Weighted cluster bounds for the infinite-U Hubbard model on the triangular lattice at n = 4/5

Spin-½ electrons move on an infinite two-dimensional lattice, and the operators c are projected so that no site is doubly occupied. The bond vectors, in the lattice basis, are (1,0), (0,1), (1,1). Each site has six bonds.

  H = −Σ_bonds t T_ij,

with T_ij = Σ_σ (c†_iσ c_jσ + h.c.) and n_i = n_i↑ + n_i↓. Here t = −1. There are n = 4/5 electrons per site, and e is the ground-state energy per site. How well do clusters of 2 to 10 sites bound e from below?

Bounds are rounded outwards (lower ones down, upper ones up), and a tiny safety margin can shift even round values. Unless stated otherwise, gaps and percentages come from the printed numbers.

Single bonds. First write H as a sum of two-site operators h.
  3 per cell: h = T_12. With N = 0 to 2 electrons the lowest levels are 0, −1 and 0.
A bond holds N = 8/5 on average, and the cheapest mixture has N = 1 and 2, with weights 2/5 and 3/5, so e ≥ 3 × [2/5 × (−1) + 3/5 × (0)] = −1.2000.

Upper bounds come from trial states. Uncorrelated sites, filled at random, have energy 0. A Fermi sea with one fixed spin direction on each site (a net spin of 0.40 per site) gives e ≤ −0.8141. Separate strips holding 5/6 of the bonds, in matrix-product states of bond dimension 50, give e ≤ −0.7407. A gap is the distance from a lower bound to −0.8141, relative to the energy 0.8141 gained over the uncorrelated sites.

Anderson's clusters. Averaging a ground state over the lattice's symmetries keeps its energy and gives equivalent terms equal means. So if a cluster operator h has the same total coefficient, for each type of term, as one cell of H − μ Σ n_i, then e − 0.8μ = ⟨h⟩, which is at least the lowest level λ of h over all sectors of particle number and Sᶻ. Each bound has its own best μ, and a cluster's means refer to a mixture of the lowest states of h with the right density. The table gives the lower bound on e when each total is shared equally, and when the shares are optimized. Sites are named by position, so 10 is the site at (1,0).
row | sites | shape | bonds | largest sector | equal weights | optimized | gap | seconds
(a) | 00 01 11 | triangle | 3 | 6 | −1.2001 | −1.2001 | 47% | <0.1
(b) | 00 01 10 11 | two triangles | 5 | 12 | −1.2296 | −1.2001 | 47% | <0.1
(c) | 00 01 02 11 12 | three triangles | 7 | 30 | −1.2581 | −1.2001 | 47% | <0.1
(d) | 00 01 02 11 12 22 | four triangles | 9 | 90 | −1.1374 | −1.0822 | 33% | <0.1
(e) | 00 01 10 11 12 21 | four triangles | 9 | 90 | −1.1410 | −1.0747 | 32% | 0.1
(f) | 00 01 10 11 12 21 22 | six triangles | 12 | 210 | −1.0410 | −0.9837 | 21% | 0.1
(g) | 00 01 02 10 11 12 21 22 | seven triangles | 14 | 560 | −1.0227 | −0.9635 | 18% | 0.8
(h) | 00 01 02 10 11 12 21 22 23 | eight triangles | 16 | 1680 | −1.0122 | −0.9422 | 16% | 1
(i) | 00 01 02 10 11 12 13 21 22 23 | ten triangles | 19 | 4200 | −1.0135 | −0.9249 | 14% | 3
With equal weights (b), (c) and (i) each lose to some smaller cluster. Optimized, (f) with 7 sites beats every equal-weight row.

Number the sites as listed, from 1. Row (d) has bonds 12 14 23 24 25 35 45 46 56. Its optimized weights, at μ = 2.25, round to
  h = 1.87(T_12 + T_14 + T_23 + T_35 + T_46 + T_56)/6 + 1.13(T_24 + T_25 + T_45)/3 − 0.28(n_1 + n_3 + n_6)/3 − 1.97(n_2 + n_4 + n_5)/3.
With 0, 1, 2, … electrons the lowest levels are about 0.00, −1.13, −2.25, −2.883, −2.883, −2.882, −2.25. The proved minimum gives e ≥ −2.8835 + 2.25 × 0.8 = −1.0835. A separate certificate, not shown, has less rounded coefficients, and its own minimum over all particle numbers gives −1.0822.

Row (e) has bonds 12 13 14 24 25 34 36 45 46. Its optimized weights, at μ = 2.08, round to
  h = 0.36(T_12 + T_13)/2 + 0.37 T_14 + 0.91(T_24 + T_34)/2 + 0.24(T_25 + T_36)/2 + 1.12(T_45 + T_46)/2 − 0.11 n_1 − 0.25(n_2 + n_3)/2 − 1.49 n_4 − 0.23(n_5 + n_6)/2.
The levels are about 0.00, −2.04, −2.44, −2.68, −2.739, −2.739, −2.08. The proved minimum gives e ≥ −2.7389 + 2.08 × 0.8 = −1.0749. A separate certificate with less rounded coefficients gives −1.0747.

Row (h) has bonds 12 14 15 23 25 26 36 45 47 56 57 58 68 69 78 89. In its certificate, at μ = 2.68, h is the sum over rows of the coefficient times the average of the operators.
operators | equal share | mean at equal shares (uncertified) | optimized coefficient, rounded
T_ij, total 3:
  T_12, T_78 | 1/8 | −0.28 | 0.24
  T_14, T_47 | 1/8 | −0.36 | 0.05
  T_15, T_57 | 1/8 | −0.40 | 0.46
  T_23, T_89 | 1/8 | −0.28 | 0.28
  T_25, T_58 | 1/8 | −0.30 | 0.53
  T_26, T_68 | 1/8 | −0.41 | 0.36
  T_36, T_69 | 1/8 | −0.36 | 0.38
  T_45 | 1/16 | −0.43 | 0.29
  T_56 | 1/16 | −0.19 | 0.41
n_i, total −2.68:
  n_1, n_7 | 2/9 | 0.82 | −0.2
  n_2, n_8 | 2/9 | 0.79 | −0.54
  n_3, n_9 | 2/9 | 0.88 | −0.3
  n_4 | 1/9 | 0.79 | −0.11
  n_5 | 1/9 | 0.71 | −0.95
  n_6 | 1/9 | 0.70 | −0.58
The levels are about 0.00, −1.37, −2.09, −2.49, −2.83, −2.96, −3.087, −3.088, −3.086, −2.68. The proved minimum gives e ≥ −3.0877 + 2.68 × 0.8 = −0.9437. A separate certificate with less rounded coefficients gives −0.9422. Equal weights let ⟨T_56⟩ exceed ⟨T_45⟩ by 0.24, and the optimum brings both to about −0.31.

Reweighting (h) gains 0.0700, or 35% of its gap at equal weights. By the unrounded bounds of separate runs, reweighting only n_i gives 46% of that gain and only T_ij gives 27%.

Result: −0.9249 ≤ e ≤ −0.8141, a gap of 14%. The lower bound comes from row (i), by a separate certificate that is not shown.